Certifying the spin gap of a C₉H₉ cation with one square in the Pariser–Parr–Pople model

The neutral parent is C₉H₉, with the SMILES [CH2]C1=CC(=C)C1=CC=C. Its nine carbons, numbered in that order, have one π orbital each, and the nine bonds are 1–2–3–4–5, 6–7–8–9, 2–6 and 4–6. The Hamiltonian is H = −t Σ hᵢⱼ + U Σ nᵢ↑nᵢ↓ + Σ Vᵢⱼ(nᵢ − 1)(nⱼ − 1), where hᵢⱼ = Σσ (c†ᵢσ cⱼσ + h.c.) hops along a bond. Here t = 2.4 eV and U = 11.26 eV. The geometry is idealized as flat, with bonds of 1.4 Å, regular rings, radial bonds from the rings and 120° angles in the chains; 2–6–7–8 and 6–7–8–9 are trans. The last sum has each pair of atoms once. At r Å apart, Vᵢⱼ is Ohno's form U/√(1 + (Ur/14.4)²) rounded to 0.01 eV, which at the shortest distances gives 7.59 eV at 1.40 Å, 6.11 eV at 1.98 Å and 5.25 eV at 2.425 Å.

For eight π electrons in this finite lattice model, E(S) is the lowest energy with total spin S. Which spin lies lowest, and by how much?

Bounds are rounded outwards (lower ones down, upper ones up). Gaps and percentages come from the rounded numbers.

The Hückel levels are ±5.676, ±3.526, ±2.400, ±1.196 and 0 eV, so eight free electrons close a shell below a gap of 1.196 eV. Atom by atom, the frontier orbitals are (0.18, 0.09, 0.35, 0.09, 0.18, −0.49, −0.42, 0.28, 0.56) at −1.196 eV and (0.58, 0, −0.58, 0, 0.58, 0, 0, 0, 0) at 0 eV. The table has the first four of the five possible spins.

S | multiplets | free electrons | E(S) ≤ (Lanczos vector)
0 | 5,292 | −25.60 | −20.352
1 | 7,560 | −24.40 | −19.572
2 | 2,700 | −20.80 | −16.781
3 | 315 | −14.88 | −12.376

The trial states suggest Δ = E(1) − E(0) ≈ 0.780 eV, but a positive lower bound on Δ needs a lower bound on E(1) above −20.352 eV. We minimize ⟨H⟩ over moments for which ⟨A†B⟩ is a positive semidefinite matrix, and verify the dual solution in interval arithmetic. The sector enters as ⟨A†Z⟩ = 0 for Z = Σnᵢ − 8 and the total Sᶻ − S and S⁺, which annihilate a multiplet's top state. Rung 0 draws A and B from 1, cᵢσ, nᵢ, nᵢ↑nᵢ↓, cᵢ↑cᵢ↓ and the spins Sᵢ, and each later rung adds a family, all together with adjoints, spin-rotated images and i ↔ j.

rung | added | moments | seconds | E(0) ≥ | E(1) ≥ | Δ ≥ | Δ ≤
0 | – | 270 and 495 | 0.5 | −26.624 | −25.794 | −5.442 | 7.052
1 | nᵢ↓cᵢ↑ on the 9 atoms | 378 and 711 | 0.7 | −24.036 | −23.078 | −2.726 | 4.464
2 | c†ᵢσ cⱼσ′ and cᵢσ cⱼσ′ on the 9 bonds | 804 and 1851 | 6.4 | −22.079 | −21.050 | −0.698 | 2.507
3 | Sᶻᵢcⱼ↑ + S⁻ᵢcⱼ↓ on the 9 bonds | 1152 and 2547 | 14 | −21.561 | −20.642 | −0.290 | 1.989
4 | nᵢcⱼ↑ on the 9 bonds | 1698 and 3667 | 29 | −21.185 | −20.317 | 0.035 | 1.613

Rung 4 is the first to prove Δ > 0, and the last bracket is 202% as wide as the expected gap. For the other spins, rung 1 without the condition on S⁺ gives E(S) ≥ −20.182 eV for all S ≥ 2. So the ground state is a singlet, and these bounds put every other spin at least 0.035 eV higher. The differences of each rung's two lower bounds, 0.958, 1.029, 0.919 and 0.868 eV from rung 1 on, are only estimates. At rung 2, a rotation-invariant mixture with only ⟨S²⟩ ≥ 2 has 804 moments and gives E(1) ≥ −22.074 eV, a loss of 1.024 eV. Keeping Sᶻ = 1 but dropping the condition on S⁺ gives −21.113 eV, a loss of 0.063 eV.

Some uncertified moments at rung 4, beside the trial states', are:

moment | S = 0, optimum | S = 0, trial | S = 1, optimum | S = 1, trial
⟨Sᶻ₁⟩ | 0.000 | 0.000 | 0.185 | 0.202
⟨Sᶻ₂⟩ | 0.000 | 0.000 | −0.004 | −0.050
⟨Sᶻ₃⟩ | 0.000 | 0.000 | 0.243 | 0.308
⟨Sᶻ₄⟩ | 0.000 | 0.000 | −0.005 | −0.051
⟨Sᶻ₅⟩ | 0.000 | 0.000 | 0.186 | 0.204
⟨Sᶻ₆⟩ | 0.000 | 0.000 | 0.114 | 0.098
⟨Sᶻ₇⟩ | 0.000 | 0.000 | 0.092 | 0.111
⟨Sᶻ₈⟩ | 0.000 | 0.000 | 0.009 | −0.012
⟨h₁₂⟩ | 1.401 | 1.464 | 1.310 | 1.407
⟨h₂₃⟩ | 0.947 | 0.959 | 0.871 | 0.803
⟨h₂₆⟩ | 0.721 | 0.627 | 0.803 | 0.788
⟨h₃₄⟩ | 0.944 | 0.957 | 0.873 | 0.811
⟨h₄₅⟩ | 1.402 | 1.464 | 1.313 | 1.404
⟨h₄₆⟩ | 0.720 | 0.628 | 0.798 | 0.783
⟨h₆₇⟩ | 1.365 | 1.505 | 1.102 | 1.111
⟨h₇₈⟩ | 1.006 | 0.855 | 1.179 | 1.160
electrons per orbital at −2.400 | 1.881 | 1.903 | 1.799 | 1.893
electrons per orbital at −1.196 | 1.643 | 1.825 | 1.118 | 1.002
electrons per orbital at 0.000 | 0.362 | 0.118 | 0.854 | 0.974
electrons per orbital at 1.196 | 0.128 | 0.147 | 0.212 | 0.078

For the plain Hubbard model on the same graph, in units of t, the first rungs give these lower bounds on Δ.

model | E(0) ≤ | E(1) ≤ | difference | rung 1 | rung 2 | rung 3
Hubbard, U = 1t | −9.020 | −8.684 | 0.336 | 0.178 | 0.214 | 0.277
Hubbard, U = 2t | −7.728 | −7.500 | 0.228 | −0.228 | −0.136 | 0.046
Hubbard, U = 4t | −5.991 | −5.876 | 0.115 | −0.852 | −0.659 | −0.299